Energy bounds for the spin-½ transverse-field Ising chain with bonds from the substitution A → AB, B → AAAB

An infinite chain has spins Sₙ of length ½ (ħ = 1). A bond of type A adds −0.5 SˣₙSˣₙ₊₁ to H, and one of type B adds −SˣₙSˣₙ₊₁. Each site adds −0.75 Sᶻₙ. The letters are those of the infinite word that A → AB, B → AAAB generates. Bound the ground-state energy per site, e.

Bounds are rounded outwards (lower ones down, upper ones up). Gaps come from the printed bounds.

The word begins ABAAABABABABAAABABAAABAB. The letter counts transform by [[1, 3], [1, 1]], with leading eigenvalue 1 + √3, so A and B have frequencies (3 − √3)/2 and (−1 + √3)/2. Counting longer words in the substituted ones gives theirs likewise. Share each term equally among the windows of three spins that hold it. H is the sum of the windows' operators, so e is at least the mean of their lowest levels.

bonds | frequency | operator | lowest level
AA | 2 − √3 | −0.25 Sˣ₁Sˣ₂ − 0.25 Sˣ₂Sˣ₃ − 0.25 Sᶻ₁ − 0.25 Sᶻ₂ − 0.25 Sᶻ₃ | −0.3906
AB | (−1 + √3)/2 | −0.25 Sˣ₁Sˣ₂ − 0.5 Sˣ₂Sˣ₃ − 0.25 Sᶻ₁ − 0.25 Sᶻ₂ − 0.25 Sᶻ₃ | −0.4130
BA | (−1 + √3)/2 | −0.5 Sˣ₁Sˣ₂ − 0.25 Sˣ₂Sˣ₃ − 0.25 Sᶻ₁ − 0.25 Sᶻ₂ − 0.25 Sᶻ₃ | −0.4130

So e ≥ −0.4070.

On four spins equal shares give −0.4038. Shares may depend on the word, if they still add up along the chain. These optimized and rounded ones do better:

bonds | frequency | operator | lowest level
AAA | (2 − √3)/2 | −0.12 Sˣ₁Sˣ₂ − 0.26 Sˣ₂Sˣ₃ − 0.12 Sˣ₃Sˣ₄ − 0.38 Sᶻ₂ − 0.36 Sᶻ₃ − 0.01 Sᶻ₄ | −0.3859
AAB | (2 − √3)/2 | −0.12 Sˣ₁Sˣ₂ − 0.24 Sˣ₂Sˣ₃ − 0.24 Sˣ₃Sˣ₄ − 0.36 Sᶻ₂ − 0.32 Sᶻ₃ − 0.03 Sᶻ₄ | −0.3736
ABA | (−1 + √3)/2 | −0.14 Sˣ₁Sˣ₂ − 0.52 Sˣ₂Sˣ₃ − 0.14 Sˣ₃Sˣ₄ − 0.02 Sᶻ₁ − 0.38 Sᶻ₂ − 0.38 Sᶻ₃ − 0.01 Sᶻ₄ | −0.4242
BAA | (2 − √3)/2 | −0.24 Sˣ₁Sˣ₂ − 0.24 Sˣ₂Sˣ₃ − 0.12 Sˣ₃Sˣ₄ − 0.04 Sᶻ₁ − 0.34 Sᶻ₂ − 0.36 Sᶻ₃ − 0.01 Sᶻ₄ | −0.3923
BAB | (−3 + 2√3)/2 | −0.24 Sˣ₁Sˣ₂ − 0.22 Sˣ₂Sˣ₃ − 0.24 Sˣ₃Sˣ₄ − 0.04 Sᶻ₁ − 0.32 Sᶻ₂ − 0.32 Sᶻ₃ − 0.03 Sᶻ₄ | −0.3806

So e ≥ −0.3979.

From above, cut the chain into blocks in symmetrized ground states, so that cut bonds average to zero. For example, open blocks have ground energies −0.760 for A, −0.791 for B, −1.531 for AAA, −1.562 for AAB, −1.562 for ABA and −1.593 for BAB. Optimized cuts give e ≤ −0.3912 for blocks of up to 2 spins, −0.3940 for 4, −0.3949 for 6, −0.3954 for 8, −0.3957 for 10, −0.3959 for 12 and −0.39606 for 14. With up to six, the main blocks are BABAA (27% of the spins), AABAB (27%) and BAAAB (25%). After 7 substitutions A and B become blocks of 896 and 1552 spins that tile the chain with the frequencies of A and B. On them, matrix-product states of bond dimension 16 have energies of at most −355.555 and −615.898, so the mean energy over the mean length gives e ≤ −0.39683.

In the optimized lower bounds below, each window may pass to the next any operator on their common spins, which can beat the shares printed above. A gap is the distance to −0.39683, as a fraction of |e| ≈ 0.39683.

spins | words | equal shares | gap | optimized | gap | time
3 | 3 | −0.4070 | 2.6% | −0.4003 | 0.87% | 0.09 s
4 | 5 | −0.4038 | 1.8% | −0.39783 | 0.25% | 0.2 s
5 | 6 | −0.4022 | 1.4% | −0.39711 | 0.071% | 0.4 s
6 | 7 | −0.4011 | 1.1% | −0.39697 | 0.035% | 2 s

Hence −0.39697 ≤ e ≤ −0.39683. The lower bound comes from the optimized windows of six spins in this table, by a separate certificate that is not printed.